Do 3pσ and 3dσ cross in FH⁹⁺?

An electron in ℝ³ has H = −½Δ − 9/r_A − 1/r_B in atomic units, with A and B fixed R apart. In ξ = (r_A+r_B)/R and η = (r_B−r_A)/R, the level 3pσ has axial angular momentum m = 0, one node in ξ and one node in η, and 3dσ has m = 0, no node in ξ and 2 nodes in η (the names are those of the united atom). Are their energies E(R) ever equal?

Bounds are rounded outwards (lower ones down, upper ones up). The column "apart by at least" and the percentage come from the printed bounds.

3pσ starts from charge 10's 3p as −50/9 − (40/9)R². 2sσ and 3pσ never cross, so at large R they end at −81/8 (n = 2 on A) and −9/2 (n = 3 on A), 3pσ with parabolic numbers n₁ = 1, n₂ = 1. There it is about −9/2 − 1/R.
3dσ starts from charge 10's 3d as −50/9 − (40/63)R². 1sσ, 2pσ and 3dσ never cross, so at large R they end at −81/2 (n = 1 on A), −81/8 (n = 2 on A) and −9/2 (n = 3 on A), 3dσ with parabolic numbers n₁ = 0, n₂ = 2. There it is about −9/2 − 1/R − 1/R².
These series put 3pσ lower at small R and 3dσ lower at large R.

With E = −2p²/R², 2r_Ar_B(H−E) is the sum of X = −∂(ξ²−1)∂ + p²(ξ²−1) − 10Rξ on ξ > 1 and Y = −∂(1−η²)∂ + p²(1−η²) − 8Rη on |η| < 1. 3pσ pairs X's second eigenvalue α with Y's second β, and 3dσ the lowest with the third. As α + β grows with p and vanishes at the level, a level is above a trial energy exactly when its α + β > 0 there. On Laguerre and Legendre series, X and Y are diagonal plus a sum of squares. Dropping the squares beyond a cut gives exact floors under α and β, and zeroing the coefficients beyond it gives ceilings.
At R = 0.3 and p = 0.505, 3pσ has α ≤ −2.53 and β ≤ 2.51, so α + β ≤ −0.02; 3dσ has α ≥ −6.21 and β ≥ 6.26, so α + β ≥ 0.05. So 3pσ < −2(0.505/0.3)² < 3dσ.
At R = 0.5 and p = 0.84, 3pσ has α ≥ −3.02 and β ≥ 3.04, so α + β ≥ 0.02; 3dσ has α ≤ −6.85 and β ≤ 6.73, so α + β ≤ −0.12. So 3dσ < −2(0.84/0.5)² < 3pσ.
Hence they cross between 0.3 and 0.5. At 0.5, cuts at N Laguerre and L Legendre terms give:
N | L | 3dσ | 3pσ | apart by at least | time
3 | 4 | [−6.17, −5.72] | [−5.70, −5.60] | 0.02 | 10 ms
3 | 6 | [−5.760, −5.758] | [−5.615, −5.614] | 0.143 | 9 ms

Bisecting [0.3, 0.5], with cuts that enclose each level to 1/30 of their difference before rounding:
R | 3pσ | 3dσ | lower | N, L (each the larger of the two levels')
0.4 | [−5.6773, −5.6771] | [−5.6787, −5.6785] | 3dσ | 4, 7
0.35 | [−5.698, −5.696] | [−5.647, −5.646] | 3pσ | 3, 6
0.38 | [−5.687, −5.686] | [−5.666, −5.665] | 3pσ | 3, 6
0.39 | [−5.683, −5.681] | [−5.672, −5.671] | 3pσ | 3, 6
0.395 | [−5.6797, −5.6796] | [−5.6752, −5.6751] | 3pσ | 4, 7
0.398 | [−5.67822, −5.67819] | [−5.67723, −5.67719] | 3pσ | 4, 7
0.399 | [−5.67771, −5.67770] | [−5.67791, −5.67790] | 3dσ | 5, 7
A crossing lies in [0.398, 0.399], a range of 0.25%. The product RE falls as R grows, by the virial theorem, so the energy there is between 0.399×(−5.6778)/0.398 ≥ −5.693 and 0.398×(−5.6781)/0.399 ≤ −5.663, using long cuts for 3pσ's floor at 0.399 and its ceiling at 0.398.

There, uncertified, 3pσ has kinetic energy 5.48, ⟨ξ⟩ = 2.69 and ⟨η⟩ = −0.18 in its eigenfunctions of X and Y, and 3dσ has 5.95, 3.59 and −0.16, so the slopes differ by 0.47/0.398 ≈ 1.2. Both have m = 0, yet the non-crossing rule fails, because α is a further conserved quantity: about −2.77 for 3pσ and −6.46 for 3dσ.

Since RE falls, on a stretch [x, y] the difference 3pσ − 3dσ is at least (y × 3pσ's floor at y − x × 3dσ's ceiling at x)/y:
on [0.9, 1], (0.9×6.1 − 1×5.28)/1 ≥ 0.210;
on [0.815, 0.9], (0.815×6.05 − 0.9×5.34)/0.9 ≥ 0.138;
on [0.75, 0.815], (0.75×6 − 0.815×5.39)/0.815 ≥ 0.131;
on [0.699, 0.75], (0.699×5.95 − 0.75×5.43)/0.75 ≥ 0.115;
on [0.658, 0.699], (0.658×5.91 − 0.699×5.47)/0.699 ≥ 0.0933;
on [0.625, 0.658], (0.625×5.87 − 0.658×5.5)/0.658 ≥ 0.0756;
on [0.598, 0.625], (0.598×5.85 − 0.625×5.52)/0.625 ≥ 0.0772;
on [0.5, 0.503], (0.5×5.75 − 0.503×5.62)/0.503 ≥ 0.0957.
With 6 more such stretches, not shown, that excludes a crossing from 0.5 to 1.